The anatomy of a DQG certificate for triplet Se₂, (12e, 8o)

The bond length is set to 2.17 Å. H is the Coulomb Hamiltonian of 12 electrons in the 8 natural orbitals of a ³B₁g CASSCF/def2-TZVP solution, with 28 inner orbitals (7 ag, 1 b₁g, 3 b₂g, 3 b₃g, 1 au, 7 b₁u, 3 b₂u, 3 b₃u) kept full. This finite model is defined by its integrals in double precision, and its lower bounds say nothing about the continuum.

Orbitals (D2h labels; main atomic weights):
1 (ag): mainly s (σ); Se 4s 97%
2 (b₁u): mainly s (σ); Se 4s 87%, Se 4p 13%
3 (b₂u), 4 (b₃u): π; Se 4p 99%
5 (ag): σ; Se 4p 96%
6 (b₂g), 7 (b₃g): π*; Se 4p 100%
8 (b₁u): σ*; Se 4p 82%, Se 4s 12%

The determinant Φ with occupations |22222110⟩ and unpaired spins up lies at −4799.6924 hartree. E is H's lowest triplet eigenvalue, in millihartree (mEh) from there, and −E will be called the correlation energy. Which spin and symmetry blocks of the D, Q and G conditions carry the lower bound, and which squares hold its slack?

Energy bounds are rounded outwards (lower ones down, upper ones up). The gaps and percentages that follow come from the printed numbers, except the channels' shares in Φ and Ψ, which are rounded to add up to 100%.

⟨H⟩ is linear in the one- and two-electron density matrices (the moments), so its minimum under conditions that every state obeys is a lower bound, here certified in interval arithmetic. The minimizing moments are called the optimum. With annihilators a, occupations n = a†a and their total N, ⟨B†B⟩ ≥ 0 for any linear combination B of monomials aa (D), a†a† (Q) or a†a (G). For aaa (T1) or a†aa (T2), the three-electron terms cancel in ⟨B†B + BB†⟩ ≥ 0. T2′ is ⟨B†B + CC†⟩ ≥ 0, where C is of type a†aa and B adds single annihilators to it. The moments are averaged over the triplet (Φ's and Ψ's below, too), and obey the sum rules ⟨S²⟩ = 2 and ⟨X(N − 12)⟩ = 0 for X = 1 or a†a. So the 12 electrons form 20 singlet and 46 triplet pairs, and the 4 holes 2 and 4. The singlet operators are P(p,q) = (a_p↑a_q↓ + a_q↑a_p↓)/√2, P(p,p) = a_p↑a_p↓ and C(p,q) = (a†_p↑a_q↑ + a†_p↓a_q↓)/√2, and the triplets are represented by R(p,q) = a_p↑a_q↑ and M(p,q) = a†_p↑a_q↓. Each condition thus splits into a singlet and a triplet channel, which are matrices with a row for each operator.

Full CI (48 ³B₁g functions) gives a state Ψ with the leading weights |22222110⟩ 0.937, |22112220⟩ 0.025, |22211211⟩ 0.013, |22121121⟩ 0.013, |22220112⟩ 0.0068, |22110222⟩ 0.0015 and occupations 1.999, 1.996, 1.960, 1.960, 1.958, 1.040, 1.040, 0.048. Ψ proves E ≤ −48.072 and is numerically exact, so a lower bound's gap to that is its own slack. DQG gives E ≥ −52.46 in 0.07 s, a gap of 4.388 mEh, or 9.1% of the correlation energy.

The multipliers found write H − L = Σ w B†B, with L the bound and w ≥ 0 in mEh, up to the sum rules and the spin average. So in Φ the squares add up to −L = 52.46 mEh. These are the largest, with the leading terms of each normalized B (all such details are uncertified).
block | terms of B that annihilate Φ | its other terms | w | ⟨B†B⟩ in Φ | product
G singlet B₁u | 0.61 C(5,8) − 0.41 C(3,7) − 0.41 C(4,6) + … | −0.17 C(6,4) − 0.17 C(7,3) + 0.12 C(8,5) | 860 | 0.044 | 37.8
Q singlet Ag | 0.75 P†(2,8) − 0.40 P†(1,1) − 0.29 P†(2,2) + … | −0.07 P†(8,8) | 506 | 0.0047 | 2.38
Q singlet Ag | 0.59 P†(2,8) + 0.46 P†(2,2) + 0.36 P†(1,1) + … | 0.07 P†(8,8) | 392 | 0.0051 | 2.00
G triplet Ag | 0.97 M(2,8) − 0.19 M(1,5) + … | −0.04 M(8,2) + 0.02 M(6,6) + 0.02 M(7,7) | 746 | 0.0023 | 1.72
That is 84% of the sum.

In Ψ they add up to the gap, and the bound would be exact if every B annihilated Ψ. These are the largest there.
block | terms of B that annihilate Φ | its other terms | w | ⟨B†B⟩ in Ψ | product
G singlet B₁u | 0.61 C(5,8) − 0.41 C(3,7) − 0.41 C(4,6) + … | −0.17 C(6,4) − 0.17 C(7,3) + 0.12 C(8,5) | 860 | 0.00097 | 0.834
D singlet Ag | 0.97 P(8,8) + 0.16 P(6,6) + 0.16 P(7,7) + … | 0.10 P(5,5) + 0.04 P(2,2) + 0.04 P(3,3) + 0.04 P(4,4) + 0.02 P(1,1) | 53.0 | 0.0039 | 0.207
Q singlet Ag | 0.75 P†(2,8) − 0.40 P†(1,1) − 0.29 P†(2,2) + … | −0.07 P†(8,8) | 506 | 0.00038 | 0.192
G singlet B₂g | 0.72 C(4,8) + 0.56 C(1,6) + 0.40 C(2,4) + … | 0.03 C(8,4) + 0.01 C(6,5) + … | 147 | 0.0013 | 0.191
That is 32% of the sum.

Each channel's share of those two sums, over all its squares before rounding, and the bound without it:
channel | rows | in Φ | in Ψ | E ≥ without it | factor on the gap
D singlet | 36 | 2% | 5% | −52.77 | ×1.07
D triplet | 28 | < 1% | < 1% | −52.46 | ×1.00
Q singlet | 36 | 14% | 29% | −109.3 | ×14.0
Q triplet | 28 | 2% | 12% | −54.59 | ×1.49
G singlet | 64 | 76% | 44% | −188.5 | ×32.0
G triplet | 64 | 6% | 10% | −53.39 | ×1.21

Without the G singlet, the optimum violates G, for example on orbitals 7 [π*] and 8 [σ*]. For B = a†₇↑a₈↑, B†B = (1−n₇↑)n₈↑ = n₈↑ − n₇↑n₈↑ has the mean 0.008 in Ψ, but −0.092 in that optimum.

Without the Q singlet, the optimum violates Q, for example on orbitals 3 [π] and 7 [π*]. Take B₁ = a†₇↑a†₇↓ and B₂ = a†₃↑a†₃↓.
rounded mean of | Ψ | optimum
B₁†B₁ = (1−n₇↑)(1−n₇↓) = 1 − n₇↑ − n₇↓ + n₇↑n₇↓ | 0.000 | −0.003
B₂†B₂ = (1−n₃↑)(1−n₃↓) = 1 − n₃↑ − n₃↓ + n₃↑n₃↓ | 0.000 | −0.008
B₁†B₂ = a₇↓a₇↑a†₃↑a†₃↓ = a†₃↑a†₃↓a₇↓a₇↑ | 0.000 | −0.150
The last column's −0.008 for B₂ is already impossible, and the cross term makes it worse. For B = B₁ + B₂, ⟨B†B⟩ = −0.003 − 0.008 − 2×0.150 = −0.311, against 0.000 in Ψ.

Without the Q triplet, the optimum violates Q, for example on orbitals 5 [σ] and 8 [σ*]. For B = a†₅↑a†₈↑, B†B = (1−n₅↑)(1−n₈↑) = 1 − n₅↑ − n₈↑ + n₅↑n₈↑ has the rounded mean 0.000 in Ψ, but −0.004 in that optimum.

Without the G triplet, the optimum violates G, for example on orbitals 2 [mainly s (σ)] and 8 [σ*]. Take B₁ = a†₈↑a₂↓ and B₂ = a†₂↑a₈↓.
rounded mean of | Ψ | optimum
B₁†B₁ = n₂↓(1−n₈↑) = n₂↓ − n₂↓n₈↑ | 0.9757 | 0.9722
B₂†B₂ = (1−n₂↑)n₈↓ = n₈↓ − n₂↑n₈↓ | 0.0016 | 0.0018
B₁†B₂ = a†₂↓a₈↑a†₂↑a₈↓ = −a†₂↑a†₂↓a₈↓a₈↑ | 0.0326 | 0.0549
In the last column the cross term's size exceeds the Cauchy–Schwarz limit √(0.9722×0.0018) = 0.0418. For B = B₁ − 13B₂, ⟨B†B⟩ = 0.9722 + 169×0.0018 − 26×0.0549 = −0.1510, against 0.3985 in Ψ.

Without the D singlet, the optimum violates D, for example on orbitals 6, 7 [π*] and 8 [σ*]. Take B₁ = a₇↓a₇↑, B₂ = a₆↓a₆↑ and B₃ = a₈↓a₈↑.
rounded mean of | Ψ | optimum
B₁†B₁ = n₇↑n₇↓ | 0.040 | 0.048
B₂†B₂ = n₆↑n₆↓ | 0.040 | 0.048
B₃†B₃ = n₈↑n₈↓ | 0.011 | 0.018
B₁†B₂ = a†₇↑a†₇↓a₆↓a₆↑ | 0.000 | 0.001
B₁†B₃ = a†₇↑a†₇↓a₈↓a₈↑ | 0.000 | −0.025
B₂†B₃ = a†₆↑a†₆↓a₈↓a₈↑ | 0.000 | −0.025
For B = B₁ + B₂ + 2B₃, the last column gives ⟨B†B⟩ = 0.048 + 0.048 + 4×0.018 + 2×0.001 − 4×0.025 − 4×0.025 = −0.030, against 0.124 in Ψ.

Dropping a single symmetry block of G gives these lower bounds, and factors on the gap.
symmetry | rows | singlet | triplet
Ag | 12 | −52.54 (×1.02) | −53.06 (×1.14)
B₁g | 4 | −52.49 (×1.01) | −52.46 (×1.00)
B₂g | 8 | −52.86 (×1.09) | −52.46 (×1.00)
B₃g | 8 | −52.86 (×1.09) | −52.46 (×1.00)
Au | 4 | −52.48 (×1.00) | −52.46 (×1.00)
B₁u | 12 | −176.7 (×29.3) | −52.73 (×1.06)
B₂u | 8 | −53.62 (×1.26) | −52.46 (×1.00)
B₃u | 8 | −53.62 (×1.26) | −52.46 (×1.00)

Adding three-index channels to DQG, one at a time:
added | rows | E ≥ | gap closed | seconds
T1 doublet | 168 | −52.16 | 6.8% | 0.1
T1 quartet | 56 | −52.46 | 0% | 0.1
T2′ doublet | 520 | −48.595 | 88% | 0.6
T2′ quartet | 224 | −51.59 | 20% | 0.2
all four | 968 | −48.595 | 88% | 0.7